A Delsarte–Yudin test of the harmonic frame {0, 1, 2, 4, 7} modulo 12 as a ground state of exp(−2r²) on ℂP⁴

N = 12 pure states of a system with 5 levels act as classical particles. Unit vectors x and y have the distance r = √(1 − |⟨x,y⟩|²). The energy E sums exp(−2r²) over all 66 pairs, and E₀ is its minimum. The candidate is the states with amplitudes ω^(ja)/√5, where ω = exp(2πi/12), a runs over 0, 1, 2, 4, 7, and j = 0, …, 11.

Bounds are rounded outwards (lower ones down, upper ones up). Unlike other decimals, differences from a bound (also as percentages) use its printed value.

Among the a, the differences 1, 2, …, 6 modulo 12 occur 2, 2, 2, 1, 2, 2 times. So |Σ ω^(ja)|² = 4, 4, 1, 4, 4, 1 for j = 1, …, 6, and dividing by 25 gives the squared overlaps.

With t = |⟨x,y⟩|², a pair has f(t) = exp(2t − 2). The zonal polynomials of ℂP⁴ are P₁ = (5t − 1)/4, P₂ = (21t² − 12t + 1)/10, P₃ = (84t³ − 84t² + 21t − 1)/20, … Decimals are calculated from unrounded values, and then rounded.
t | partners n | f | P₁ | P₂ | P₃
1/25 | 3 | 0.146607 | −1/5 | 173/3125 | −1129/78125
4/25 | 8 | 0.186374 | −1/20 | −239/6250 | 8651/312500
So E/N = ½ Σ n f = 0.96541. The candidate's structure factors S_k = 1 + Σ n P_k are S₁ = 0, S₂ = 2688/3125, S₃ = 18408/15625, so it's a 1-design. Any configuration's S_k are sums of squares, and for h = Σ c_k P_k,
2E/N = 12c₀ − h(1) + Σ n (f − h) + Σ_(k≥1) c_k S_k.
A bound needs h ≤ f and c₁, c₂, … ≥ 0.

Interpolating f at its own 1/25, 1/25, 4/25, 4/25 gives Newton coefficients 0.146607, 0.293214, 0.318149, 0.220716, and h = 0.213504 + 0.394732 P₁ + 0.231378 P₂ + 0.0525514 P₃. It proves E₀/N ≥ 0.8349, and misses the candidate by (c₂S₂ + c₃S₃)/2 ≈ 0.13.

With S₁ = 0 the 11 partners have the mean t = 7/55, so Jensen's inequality suggests a tangent there. At t = 7/55, f = 0.174566 and f′ = 0.349131, so the tangent is h = 0.199957 + 0.279305 P₁. The slack f − h = (t − 7/55)² f⁽²⁾(ξ)/2 is nonnegative, like every derivative of f. Hence E₀/N ≥ (12c₀ − h(1))/2 ≈ (12 × 0.199957 − 0.479262)/2, and
0.96011 ≤ E₀/N ≤ 0.96541.

These bounds differ by 0.00530, which is 2.5% of the 0.213 saved over random positions. Of the slack, 71.1% comes from t = 1/25 and 28.9% from t = 4/25. The candidate is not a ground state: numerical descent reaches a verified E/N ≤ 0.96022, which is below the candidate's E/N by 0.00519, or 98% of the gap. So 0.96011 ≤ E₀/N ≤ 0.96022.